Four electrons on a ring with a lattice of two wells

Four electrons (ħ = m = 1) move in the continuum on a ring of circumference 6, with −3 ≤ x ≤ 3, in the potential v(x) = −0.5 cos(πx/1.5). They have the softened Coulomb repulsion w(r) = 0.5/√(r² + 0.25) along the chord r = (6/π)|sin(πΔx/6)|. E is the lowest singlet without flux. What does a flux Φ of half a quantum do?

Bounds, including those on w and one-electron levels, are rounded outwards (lower ones down, upper ones up). Gaps come from the printed numbers.

The lowest one-electron levels are:
Φ | orbital | free wavenumber | energy to first order in v | certified at least
0 | 1 | 0 | 0 + 0 | −0.056
0 | 2, 3 | ±(1/3)π | 0.548 + 0 ± 0.250 | 0.284, 0.783
0 | 4, 5 | ±(2/3)π | 2.193 + 0 ± 0 | 2.183, 2.239
0 | 6, 7 | ±π | 4.935 + 0 ± 0 | 4.941, 4.942
½ | 1, 2 | ±(1/6)π | 0.137 + 0 ± 0 | 0.064, 0.064
½ | 3, 4 | ±(1/2)π | 1.234 + 0 ± 0 | 1.275, 1.275
Dropping w gives E ≥ −2 × 0.056 + 2 × 0.284 = 0.456, and w ≥ w(6/π) ≥ 0.253 for each of six pairs raises that to 1.974.

A preliminary trial state gives E ≤ 2.9. Bazley's inequality w ≥ P[P(w + c)⁻¹P]⁻¹P − c holds for any projection P and shift c > 0. If P keeps the orbital products with energy under the cutoff 2.9 + 6c, all others stay at or above 2.9, and a finite matrix gives the bound. Projected singly, the pairs in the orbitals (1,1,2,2), even or odd under exchange, would trade means for harmonic means:
pair | number | ⟨w⟩ | 1/⟨1/(w + 0.2)⟩ − 0.2
(1,1) even | 1 | 0.456 | 0.393
(1,2) odd | 3 | 0.465 − 0.173 ≈ 0.292 | 0.286
(1,2) even | 1 | 0.465 + 0.173 ≈ 0.638 | 0.573
(2,2) even | 1 | 0.489 | 0.407
First order is about 0.456 + 0.456 + 3 × 0.292 + 0.638 + 0.489 ≈ 2.915. The cutoff 4.1 keeps 22 singlets and gives 2.845. The best trial state's main configurations in the first eight orbitals have these uncertified weights.
orbitals | energy | in that matrix's lowest state | in the best trial state
(1,1,2,2) | −2 × 0.056 + 2 × 0.284 = 0.456 | 0.9943 | 0.9906
(2,2,3,3) | 2 × 0.284 + 2 × 0.783 = 2.134 | 0.0030 | 0.0036
(1,2,3,4) | −0.056 + 0.284 + 0.783 + 2.183 = 3.194 | 0.0023 | 0.0029
(1,1,3,3) | −2 × 0.056 + 2 × 0.783 = 1.454 | 0.0002 | 0.0009
(1,1,4,4) | −2 × 0.056 + 2 × 2.183 = 4.254 | left out | 0.0004
(1,2,2,5) | −0.056 + 2 × 0.284 + 2.239 = 2.751 | 0.0001 | 0.0003
(1,1,2,6) | −2 × 0.056 + 0.284 + 4.941 = 5.113 | left out | 0.0003
all others | – | 0.0001 | 0.0010

Rayleigh–Ritz gives upper bounds, and gaps are relative to w's effect, 2.44.
c | cutoff | states | lower | upper | gap | time
0.2 | 4.1 | 22 | 2.845 | 2.903 | 2.4% | 50 ms
0.7 | 7.1 | 67 | 2.879 | 2.897 | 0.74% | 60 ms
1.5 | 11.9 | 191 | 2.8914 | 2.8941 | 0.11% | 0.10 s
3 | 20.9 | 597 | 2.89335 | 2.89381 | 0.019% | 0.32 s
5 | 32.9 | 1470 | 2.893670 | 2.893758 | 0.0036% | 1.8 s
So 2.893670 ≤ E ≤ 2.893758. The trial state has ⟨Σw⟩ ≈ 2.41 and largest natural occupations 1.994, 1.989, 0.012, 0.004.

The same method encloses the other states.
state | bound without w | main orbitals and weight | lower | upper | minus E
lowest triplet at Φ = 0 | 0.955 | (1,1,2,3), 99% | 3.29446 | 3.29484 | [0.400702, 0.401170]
lowest quintet at Φ = 0 | 3.194 | (1,2,3,4), over 99% | 5.308804 | 5.308819 | [2.415046, 2.415149]
lowest singlet at Φ = ½ | 0.256 | degenerate | 2.668509 | 2.668586 | [−0.225249, −0.225084]
lowest triplet at Φ = ½ | 1.467 | degenerate | 3.76683 | 3.76721 | [0.873072, 0.873540]
lowest quintet at Φ = ½ | 2.678 | degenerate | 4.791884 | 4.791896 | [1.898126, 1.898226]
The flux lowers the ground state by between 0.225084 and 0.225249. The ground state is a singlet at both fluxes.

Other repulsions give:
w | ground state at Φ = 0 | at Φ = ½ | shift
0.05/√(r² + 0.25) | singlet [0.70397, 0.70398] | singlet [0.50161, 0.50162] | [−0.20237, −0.20235]
0.125/√(r² + 0.25) | singlet [1.07165, 1.07170] | singlet [0.86560, 0.86564] | [−0.20610, −0.20601]
0.25/√(r² + 0.25) | singlet [1.68193, 1.68208] | singlet [1.46961, 1.46975] | [−0.21247, −0.21218]
0.75/√(r² + 0.25) | singlet [4.09312, 4.09394] | singlet [3.85507, 3.85578] | [−0.23887, −0.23734]